O(3) quantum rotors on the anisotropic triangular lattice

Each site of the infinite anisotropic triangular lattice (parallel chains, joined by zigzag bonds) has a unit vector n with 3 components, whose squared angular momentum L² has levels l(l + 1). A site has 2 chain bonds and 4 zigzag bonds.
H = ½ Σ L_i² − (3/2) Σ_chain n_i·n_j − 3 Σ_zigzag n_i·n_j.
Bound the ground-state energy per site, e.

Bounds are rounded outwards (lower ones down, upper ones up). Gaps come from the printed bounds.

Write the coupling as −(15/2)n·γn, where the matrix γ has 0.1 on chain bonds and 0.2 on zigzag bonds. Then −1 ≤ γ ≤ 1, and dropping L² gives e ≥ −15/2. Next give each bond the share |γ_ij| of its ends' kinetic energy. Its ground state is rotation invariant, and there it is |γ_ij| times the pendulum L² − 15 cos θ, with cos θ = n_i·n_j, which is tridiagonal on the zonal harmonics C_l, since cos θ C_l = ((l + 1)C_(l+1) + l C_(l−1))/(2l + 1). Its off-diagonal entries are negative, so putting any positive numbers in place of the C_l bounds it by the least ratio of a row's value to its C_l. Successive ratios C_l/C_(l−1) = 0.668, 0.456, 0.321, 0.236, 0.214, 1, 1, … give at least −10.05. The shares add up to ½ per site, so e ≥ −5.025.

Completing a square gives L_i² ≥ div F_i − F_i² for any tangent field F_i. For a matrix B = b(γ), let F_i be the part of (Bn)_i tangent to the sphere, and s = n_i·(Bn)_i. Then L_i² ≥ 2(B_ii − s) + s² − (Bn)_i², and s² − 2s ≥ −1. What is left of H is a quadratic form in unit vectors, which its extreme eigenvalue bounds, so
e ≥ tr b − 1/2 − ½ max(b² + 15γ),
with the trace taken per site and the maximum over −1 ≤ γ ≤ 1. Closed walks, with steps u = 0.1 and v = 0.2, give tr γ² = 2u² + 4v² = 0.18, tr γ³ = 12uv² = 0.048, tr γ⁴ = 6u⁴ + 48u²v² + 36v⁴ = 0.0774, tr γ⁵ = 120u³v² + 240uv⁴ = 0.0432 and tr γ⁶ = 20u⁶ + 360u⁴v² + 1260u²v⁴ + 400v⁶ = 0.04722, while tr γ = 0.
b = 3.02 − 2.48γ has tr b = 3.02 and b² + 15γ = 9.1204 + 0.0208γ + 6.1504γ² ≤ 15.292, so e ≥ −5.126.
b = 3.84 − 2.29γ − 1.37γ² has tr b = 3.5934 and b² + 15γ = 14.7456 − 2.5872γ − 5.2775γ² + 6.2746γ³ + 1.8769γ⁴ ≤ 15.033, so e ≥ −4.424.
b = 3.87 − 2.01γ − 1.07γ² − 0.66γ³ has tr b = 3.64572 and b² + 15γ = 14.9769 − 0.5574γ − 4.2417γ² − 0.807γ³ + 3.7981γ⁴ + 1.4124γ⁵ + 0.4356γ⁶ ≤ 15.017, so e ≥ −4.363.
The spherical model's b = √(15 − 15γ) has tr b ≥ 3.7420 by Gauss quadrature, so e ≥ −4.258, which is the spin-wave energy less 1/2.

From above, independent rotors with |ψ|² = exp(κ cos θ) have ⟨cos θ⟩ = m(κ) = coth κ − 1/κ and energy ¼κm − (15/2)m². At κ = 7.2, m = 0.8611 and e ≤ −4.011. If |ψ|² is the distribution of the directions of correlated Gaussian vectors, the bound is only −3.135.

The table collects the lower bounds, by the degree of b. Gaps to −4.011 are relative to the best trial state's zero-point energy, −4.011 + 15/2 = 3.489.
method | e ≥ | gap | seconds
single bonds | −5.025 | 29% | –
degree 1 | −5.126 | 32% | 0.007
degree 2 | −4.424 | 12% | 0.008
degree 3 | −4.363 | 10% | 0.01
degree 5 | −4.290 | 8.0% | 0.03
degree 8 | −4.267 | 7.3% | 0.09
square root | −4.258 | 7.1% | 0.1
So −4.258 ≤ e ≤ −4.011. Second-order perturbation theory gives −(9/4 + 2 × 9)/6 ≈ −3.375, above a trial state. Spin waves give −15/2 + 3.742 ≈ −3.76, above a trial state.

With the coupling scaled, and the better lower bound's gap relative to the size of the upper bound:
factor | e ≥ (bonds) | e ≥ (square root) | e ≤ | state | gap
1/8 | −0.250 | −0.115 | −0.045 | Gaussian | 156%
1/4 | −0.775 | −0.504 | −0.342 | product | 47%
1/2 | −2.076 | −1.604 | −1.401 | product | 14%
2 | −11.39 | −10.21 | −9.90 | product | 3.1%
4 | −24.79 | −23.02 | −22.63 | product | 1.7%
16 | −109.35 | −105.54 | −104.88 | product | 0.63%